A strict-correlation bound on the ground state of two electrons hopping on 9 sites of a square lattice

A finite lattice model has two spin-polarized electrons, at most one per site. The sites are A (1,0), B (0,1), C (1,1), D (2,1), E (0,2), F (1,2), G (2,2), H (3,2), J (1,3):

    A
  B C D
  E F G H
    J

The screened pair energy 100 exp(−r/2)/r is rounded to w = 61, 35, 18, 15, 9, 7, 7 at squared distances r² = 1, 2, 4, 5, 8, 9, 10. An attraction −w to each of F and G (−90 on the site itself) gives the rounded site energies v = A −33, B −50, C −96, D −96, E −79, F −151, G −151, H −79, J −96. With n_i counting the particles on site i, the Hamiltonian is Ĥ = T + Σ v_i n_i + W, where W is the total repulsion and T hops with amplitude −t = −3 along the bonds AC, BC, BE, CD, CF, DG, EF, FG, FJ, GH. E₀ is its lowest eigenvalue.

Bounds are rounded outwards (lower ones down, upper ones up). Gaps come from the printed numbers.

The pair energies are
   B  C  D  E  F  G  H  J
A 35 61 35 15 18 15  9  7
B    61 18 61 35 15  7 15
C       61 35 61 35 15 18
D          15 35 61 35 15
E             61 18  7 35
F                61 18 61
G                   61 35
H                      15

Upper bounds. Without hopping, the best configuration (list of occupied sites) is FG, with repulsion 61 and site energy −302, so E₀ ≤ −241. A trial vector from diagonalizing 36 states gives E₀ ≤ −242.5120, with ⟨n⟩ = A 2×10⁻⁵, B 0.0001, C 0.01, D 0.01, E 0.01, F 0.97, G 0.98, H 0.01, J 0.01. Gaps are relative to the 1.5120 that hopping gains.

Lower bounds. For any potential u, Ĥ = (T + Σ (v_i + u_i) n_i) + (W − Σ u_i n_i). The first part describes free fermions, and is at least the sum of its lowest filled levels, which are rounded down here. The second is classical, and is at least its minimum over the 36 configurations.
1. Take u = 0. The filled levels sum to −154.3606 − 148.3775 = −302.7381. The classical minimum is 7, at AJ (tied with BH and EH). So E₀ ≥ −295.7381 (gap 3520%).
2. Take u = −v, which leaves bare hopping. The filled levels sum to −7.9844 − 3.8674 = −11.8518. The classical minimum is 61 − 302 = −241, at FG. So E₀ ≥ −252.8518 (gap 684%).
3. Take the mean field of the trial occupations, Σ_{j≠i} w_ij ⟨n_j⟩, rounded and shifted: u = (0, 17, 62, 62, 45, 29, 28, 45, 61). The filled levels sum to −125.7829 − 119.7269 = −245.5098. The classical minimum is 15 − 123 = −108, at DJ. So E₀ ≥ −353.5098 (gap 7341%).
4. Maximize over u, which is Kohn–Sham theory with the strictly correlated functional, and round: u = (0, 1, 21, 17, 4, 47, 43, 0, 21). The filled levels sum to −110.2495 − 103.2778 = −213.5273. The classical minimum is 18 − 47 = −29, at AF (tied with BG, CG, DF, EG, FG, FH and GJ). So E₀ ≥ −242.5273 (gap 1.0%).

Before u is rounded, mixtures of the free ground states and of the classical minima share one density, A ≈0, B 0.0001, C 0.01, D 0.01, E 0.01, F 0.97, G 0.98, H 0.01, J 0.01 (uncertified). The determinant of the filled levels is itself a trial state, with energy at most −242.4. The gap of 0.0153 has two sources: the trial vector lies 0.0064 above step 4's sum of levels and 0.0089 above its classical minimum. Six of the vector's likeliest configurations are
configuration | repulsion W | Σu | W − Σu above its minimum | probability
FG | 61 | 90 | 0 | 0.951
EG | 18 | 47 | 0 | 0.0097
CG | 35 | 64 | 0 | 0.0097
FH | 18 | 47 | 0 | 0.0097
DF | 35 | 64 | 0 | 0.0096
GJ | 35 | 64 | 0 | 0.0096

Changing the hopping, with u optimized anew and each gap relative to that hopping's gain:
t | E₀ ≥, with u = 0 | E₀ ≥, best u | E₀ ≤ | gap
1 | −295.1 | −241.172105 | −241.171896 | 0.12%
3 | −295.8 | −242.5273 | −242.5120 | 1.0%
10 | −303.0 | −255.82 | −255.04 | 5.6%
30 | −351.8 | −321.86 | −316.55 | 7.0%
100 | −605.7 | −589.39 | −580.00 | 2.8%